Bounds on the spin states of a dimer of σ-, π- and δ-bonded ions with five electrons

The cluster has eight orbitals and five electrons, with model parameters in eV:
- ion A: orbitals σ, π, π′ and δ at ε = 0; U = 5, J = 0.8
- ion B: orbitals σ, π, π′ and δ at ε = −1; U = 5, J = 0.8
Each atom has Σ εᵢnᵢ + U Σ nᵢ↑nᵢ↓, plus Kanamori's (U − 5J/2)nᵢnⱼ − 2J Sᵢ·Sⱼ + J(c†ᵢ↑c†ᵢ↓cⱼ↓cⱼ↑ + h.c.) for each pair of its orbitals. The hopping −t Σσ (c†ᵢσ cⱼσ + h.c.) has t = 0.4 for A(σ)–B(σ); t = 0.2 for A(π)–B(π) and A(π′)–B(π′); t = 0.05 for A(δ)–B(δ).

E(S) is this finite model's lowest energy with total spin S, measured from 7.4 eV, the rounded minimum without hopping. Which spin is lowest, and how much of the Hilbert space does a proof need?

Bounds are rounded outwards (lower ones down, upper ones up, after a tiny safety margin that can shift even round values). Differences and percentages come from the printed numbers.

Write n(s) for an atom with n electrons and spin s. The atomic multiplets used below are
- A: 1(1/2) at 0; 2(1) at 2.6; 2(0) at 4.2; 3(3/2) at 7.8; 3(1/2) at 10.2 and 12.6; 4(2) at 15.6; 4(1) at 18.8
- B: 1(1/2) at −1; 2(1) at 0.6; 2(0) at 2.2; 3(3/2) at 4.8; 3(1/2) at 7.2 and 9.6; 4(2) at 11.6; 4(1) at 14.8 and 16.4

Sort the states of spin S into classes by the multiplet on each atom. If a state's parts have lengths xₖ, then ⟨H⟩ ≥ Σ fₖxₖ² − 2Σ τₖₗxₖxₗ, where fₖ is class k's atomic energy and τₖₗ, for l < k, is the norm of the hopping between two classes. So this comparison matrix's lowest eigenvalue bounds E(S) from below. H also conserves the parity of the electron count in each of {A(σ), B(σ)}, {A(π), B(π)}, {A(π′), B(π′)} and {A(δ), B(δ)}, so each parity sector can have its own matrix, and E(S) is at least the least of their bounds. Numerically a lowest state lies in (even, odd, even, even) for S = 1/2 and (odd, odd, odd, even) for S = 3/2 and 5/2. There the matrix has 28 classes for S = 1/2, 18 classes for S = 3/2 and four classes for S = 5/2, of which the table lists the main ones.

class | A B | f | τ to earlier rows, S = 1/2 | τ to earlier rows, S = 3/2 | τ to earlier rows, S = 5/2 | x² at the bound, S = 5/2 | true weight
1 | 2(1) 3(3/2) | 0 | – | – | – | 0.832 | 0.834
2 | 3(3/2) 2(1) | 1 | 0.0667 to 1 | 0.364 to 1 | 0.546 to 1 | 0.157 | 0.157
3 | 2(0) 3(3/2) | 1.6 | no such state | – | no such state | – | –
4 | 2(1) 3(1/2) | 2.4 | 0.463 to 2 | 0.352 to 2 | no such state | – | –
5 | 3(3/2) 2(0) | 2.6 | no such state | 0.496 to 4 | no such state | – | –
6 | 3(1/2) 2(1) | 3.4 | 0.463 to 1, 0.159 to 4 | 0.352 to 1, 0.496 to 3, 0.300 to 4 | no such state | – | –
7 | 2(0) 3(1/2) | 4 | 0.437 to 6 | no such state | no such state | – | –
8 | 1(1/2) 4(2) | 4.2 | no such state | 0.300 to 1, 0.390 to 3 | 0.490 to 1 | 0.010 | 0.008
9 | 3(1/2) 2(1) | 5.8 | 0.312 to 1, 0.116 to 4, 0.246 to 7 | 0.0264 to 1, 0.207 to 3, 0.222 to 4 | no such state | – | –
10 | 2(0) 3(1/2) | 6.4 | 0.343 to 6, 0.155 to 9 | no such state | no such state | – | –
11 | 4(2) 1(1/2) | 7.2 | no such state | 0.300 to 2, 0.390 to 5 | 0.490 to 2 | 0.0007 | 0.0005
12 | 1(1/2) 4(1) | 7.4 | 0.367 to 1, 0.164 to 4, 0.470 to 7 | 0.327 to 1, 0.267 to 3, 0.496 to 4 | no such state | – | –
13 | 1(1/2) 4(1) | 9 | 0.383 to 1, 0.142 to 4, 0.301 to 7, 0.380 to 10 | 0.0323 to 1, 0.254 to 3, 0.272 to 4 | no such state | – | –
14 | 4(1) 1(1/2) | 10.4 | 0.367 to 2, 0.164 to 6 | 0.327 to 2, 0.267 to 5, 0.496 to 6 | no such state | – | –

With their entries unrounded, the whole matrices' lowest eigenvalues are at least −0.1234, −0.2005 and −0.2907. Next, keep all states below a cut in f. Alone they give an upper bound. Keeping their coupling to the rest, whose own block is replaced by floors from its comparison matrix, gives a lower bound. For S = 5/2 the cuts keep 24, 48, 52 and 56 of 56 states. The last row is a verified diagonalization, and the others took 4.1 s in all.

method | E(1/2) | E(3/2) | E(5/2)
classes by charge alone | ≥ −0.565 | ≥ −0.531 | ≥ −0.291
classes by multiplet | ≥ −0.176 | ≥ −0.243 | ≥ −0.291
classes by multiplet and parity | ≥ −0.129 | ≥ −0.201 | ≥ −0.291
cut at 1 eV | [−0.129, 0.001] | [−0.201, 0.001] | [−0.291, 0.001]
cut at 3 eV | [−0.129, −0.033] | [−0.166, −0.121] | [−0.282, −0.240]
cut at 6 eV | [−0.126, −0.085] | [−0.157, −0.152] | [−0.282, −0.277]
cut at 10 eV | [−0.116, −0.114] | [−0.157, −0.156] | [−0.282, −0.281]
all states | [−0.1158, −0.1157] | [−0.1566, −0.1565] | [−0.2817, −0.2816]

For S = 5/2 the multiplet bound in the sector shown misses the last row's upper end by 0.0091 eV, or 3.2% of |E(5/2)|, which measures the gain from hopping. Making the true state's couplings between classes all negative changes nothing, so the slack comes from its parts not attaining the norms and floors. The ground state is a sextet, and the quartet is 125.0 to 125.2 meV higher. Given its upper bound, the rows down to classes by multiplet already exclude the other spins shown. Successive intervals from S = 1/2 are in the ratio 1 : 3.07, where a Heisenberg coupling gives 1 : 5/3 and pure double exchange gives equal ones.

With every hopping scaled, the bound by multiplet and parity and a numerical eigenvector give these brackets.

factor | E(1/2) | E(3/2) | E(5/2) | width/|E(5/2)|
0.25 | [−0.00783, −0.00721] | [−0.0129, −0.0106] | [−0.02186, −0.02121] | 3.1%
0.5 | [−0.0315, −0.0288] | [−0.0510, −0.0416] | [−0.0835, −0.0809] | 3.2%
1.5 | [−0.300, −0.261] | [−0.445, −0.325] | [−0.564, −0.544] | 3.7%
2 | [−0.565, −0.467] | [−0.781, −0.533] | [−0.871, −0.841] | 3.6%